An SU(N) antiferromagnet on a graph of seven sites and eleven bonds

Each site has one of N colours A, B, …, and Pᵢⱼ swaps two sites. Enclose the lowest eigenvalue E₀ of
  (a) H = P₁₂ + 4P₂₃ + 4P₂₄ + P₂₅ + P₂₆ + P₂₇ + P₃₇ + P₄₆ + 4P₅₆ + 4P₅₇ + 2P₆₇, with N = 4
  (b) H = P₁₂ + 2P₂₃ + 2P₂₄ + 2P₂₅ + P₂₆ + P₂₇ + P₃₇ + P₄₆ + 3P₅₆ + 3P₅₇ + 2P₆₇, with N = 3
  (c) H = P₁₂ + 2P₂₃ + 2P₂₄ + 3P₂₅ + P₂₆ + P₂₇ + 2P₃₇ + 2P₄₆ + 2P₅₆ + 2P₅₇ + P₆₇, with N = 4

Bounds are rounded outwards (lower ones down, upper ones up). Percentages come from the rounded numbers as printed.

(a) Each swap is ±1, so E₀ ≥ −24. A group of sites is classified by Young diagrams of at most N rows, written by their row lengths. The sum of the swaps of a new site with the group equals the content of the new box, its column minus its row (Jucys and Murphy). Too few colours forbid the lowest contents. Split H into the left sides of
  P₁₂ + P₂₃ + P₂₄ + P₂₅ ≥ −3: site 2's box has content at least 1 − N = −3
  P₂₆ + P₄₆ + P₅₆ + P₆₇ ≥ −3: site 6's box has content at least −3
  P₂₇ + P₃₇ + P₅₇ + P₆₇ ≥ −3: site 7's box has content at least −3
  3P₂₃ + 3P₂₄ + 3P₅₆ + 3P₅₇ ≥ −12
The shared terms add up: 3 + 1 = 4 for P₂₃, P₂₄, P₅₆, P₅₇; 1 + 1 = 2 for P₆₇. So E₀ ≥ −21.

For an upper bound, take the antisymmetric states of colours ABCD on sites 1, 2, 3 and 4; ABC on sites 5, 6 and 7. A swap is −1 within a group, and between groups its mean is the chance that the two colours agree. So ⟨H⟩ = −1 + 4·(−1) + 4·(−1) + 1/4 + 1/4 + 1/4 + 1/4 + 1/4 + 4·(−1) + 4·(−1) + 2·(−1) = −71/4 = −17.75.

Hence −21 ≤ E₀ ≤ −17.75, a gap of 14% of the trial energy's depth below the spectrum's mean (at 6).

(b) Each swap is ±1, so E₀ ≥ −19. All the swaps within a group add up to the sum of its contents. The swaps of two new sites with a group add up to their two contents minus their own swap, which must be 1 if their boxes share a row and −1 if they share a column. Split H into the left sides of
  P₂₃ + P₂₅ + P₃₇ + P₅₇ ≥ −2: adding 2 and 7 to {3, 5} gives at least 1 − 2 − 1 from (1, 1), −1 + 0 − 1 from (2)
  P₁₂ + P₂₃ + P₂₄ ≥ −2: site 2's box has content at least −2
  P₄₆ + P₅₆ + P₆₇ ≥ −2: site 6's box has content at least −2
  P₂₅ + P₂₆ + P₂₇ + P₅₆ + P₅₇ + P₆₇ ≥ −2: the narrowest diagram has contents 0, −1, −2, 1
  P₂₄ + P₅₆ + P₅₇ ≥ −3
Here 1 + 1 = 2 for P₂₄, P₂₃, P₂₅, P₆₇; 1 + 1 + 1 = 3 for P₅₆, P₅₇. So E₀ ≥ −11.

For an upper bound, take the antisymmetric states of colours A on site 1; ABC on sites 2, 3 and 4; ABC on sites 5, 6 and 7. So ⟨H⟩ = 1/3 + 2·(−1) + 2·(−1) + 2·(1/3) + 1/3 + 1/3 + 1/3 + 1/3 + 3·(−1) + 3·(−1) + 2·(−1) = −29/3 ≤ −9.6666.

Hence −11 ≤ E₀ ≤ −9.6666, a gap of 8.3% of the trial energy's depth below the spectrum's mean (at 19/3). Numerically (uncertified) E₀ ≈ −10.2316, so the lower bound has 58% of the slack.

(c) Each swap is ±1, so E₀ ≥ −19. Split H into the left sides of
  (1/2)(P₂₃ + P₂₅ + P₃₇ + P₅₇) ≥ −2: adding 2 and 7 to {3, 5} gives at least −2 − 3 + 1 from (1, 1), −1 + 0 − 1 from (2)
  (1/2)(P₂₄ + P₂₅ + P₄₆ + P₅₆) ≥ −2: adding 2 and 6 to {4, 5} gives at least −2 − 3 + 1 from (1, 1), −1 + 0 − 1 from (2)
  (1/2)(P₂₃ + P₂₅ + P₂₆ + P₃₇ + P₅₇ + P₆₇) ≥ −2: adding 2 and 7 to {3, 5, 6} gives at least 1 − 3 − 1 from (1, 1, 1), −2 − 3 + 1 from (2, 1), −1 + 0 − 1 from (3)
  (1/2)(P₂₄ + P₂₅ + P₂₇ + P₄₆ + P₅₆ + P₆₇) ≥ −2: adding 2 and 6 to {4, 5, 7} gives at least 1 − 3 − 1 from (1, 1, 1), −2 − 3 + 1 from (2, 1), −1 + 0 − 1 from (3)
  (1/2)(P₁₂ + P₂₃ + P₂₄ + P₂₅) ≥ −3/2: site 2's box has content at least −3
  (1/2)(P₁₂ + P₂₃ + P₂₄ + P₂₅ + P₂₆ + P₂₇) ≥ −3/2: site 2's box has content at least −3
  P₃₇ + P₄₆ + P₅₆ + P₅₇ ≥ −4
Here 1 + 1/2 + 1/2 = 2 for P₃₇, P₄₆, P₅₆, P₅₇; 1/2 + 1/2 + 1/2 + 1/2 = 2 for P₂₃, P₂₄; 1/2 + 1/2 + 1/2 + 1/2 + 1/2 + 1/2 = 3 for P₂₅; 1/2 + 1/2 = 1 for P₂₆, P₆₇, P₂₇, P₁₂. So E₀ ≥ −15.

For an upper bound, take the antisymmetric states of colours A on site 1; ABCD on sites 2, 3, 5 and 7; AB on sites 4 and 6. So ⟨H⟩ = 1/4 + 2·(−1) + 2·(1/4) + 3·(−1) + 1/4 − 1 + 2·(−1) + 2·(−1) + 2·(1/4) + 2·(−1) + 1/4 = −41/4 = −10.25.

Hence −15 ≤ E₀ ≤ −10.25, a gap of 32% of the trial energy's depth below the spectrum's mean (at 19/4).